Ten electrons in a two-dimensional parabolic dot

N = 10 electrons have H = Σ½(pᵢ² + rᵢ²) + ΣV(rᵢⱼ) on ℝ², in oscillator units, with V = 0.25/r for each of 45 pair distances r. The ratio of the oscillator length to the effective Bohr radius is thus 0.25. E is the ground-state energy.

Bounds are rounded outwards (lower ones down, upper ones up), and the constants in the tangent and Onsager bounds in the safe direction; a tiny safety margin can shift even round values. Gaps come from the printed numbers.

Filling shells gives 2 × 1 + 4 × 2 + 4 × 3 = 22 for V = 0, of which 21 is internal. Keeping fractions x of the internal kinetic energy and y of the trap leaves 21√(xy).

Tangent: convexity in r² gives 1/r ≥ 3/(2 × 2.3) − r²/(2 × 2.3³). Over 45 pairs that uses 10 × 0.25/2.3³ ≤ 0.20548 of the trap, so E ≥ 1 + 21√0.79452 + 16.875/2.3, at least 27.05.

Pairs: give them 0.05 of the kinetic energy and 0.27 of the trap, as 0.1p²/10 + 0.27r²/20 + 0.25/r each. Its levels are certified to be at least 0.1985 if even and 0.2009 if odd, and the Young diagram [2⁵] allows the most even pairs, (45 − 15)/2 = 15. So E ≥ 1 + 21√(0.95 × 0.73) + 15 × 0.1985 + 30 × 0.2009 ≥ 27.49. Giving them everything, as Hall and Post do, yields 24.00.

Onsager: centre a countercharge 10 on the centre of mass, ρ = 0, with surface density ∝ √(3.1² − ρ²). In the plane its potential is at least 7.5π(1 − ρ²/19.22)/3.1, and its self-energy is 30π/3.1. Spreading each electron on a sphere of radius 3.1/√30 costs at most √30/3.1. As field energy is positive, ΣV + 0.19773 × ½Σρᵢ² ≥ 0.25 × (45.603 − 17.669) up to rounding, so E ≥ 1 + 21√0.80227 + 6.983, at least 26.79.

From above, average the C(6, 4) determinants of least quanta at internal frequency Ω. By relative quanta q, with 1/r in units of √(πΩ/2):
q | pairs | ⟨1/r⟩ | product
0 | 33/4 | 1 | 8.250
1 | 114/5 | 1/2 | 11.400
2 | 27/5 | 1/2 | 2.700
3 | 39/5 | 3/8 | 2.925
4 | 3/4 | 3/8 | 0.281
The sum is 25.556, so the energy is 1 + 10.5(Ω + 1/Ω) + 8.007√Ω, and Ω = 0.84 gives E ≤ 29.66.

Relative to the shift 29.66 − 22, the gaps are 34% for the tangent, 28% for pairs and 37% for Onsager, so 27.49 ≤ E ≤ 29.66.

For other N:
N | free | tangent point | tangent bound | radius | Onsager | Ω | upper
5 | 8 | 1.95 | 9.30 | 2.9 | 8.94 | 0.87 | 10.01
9 | 19 | 2.25 | 23.12 | 3.05 | 22.78 | 0.85 | 25.26
11 | 25 | 2.35 | 31.08 | 3.1 | 30.92 | 0.83 | 34.21
20 | 60 | 2.7 | 78.34 | 3.45 | 80.57 | 0.8 | 87.86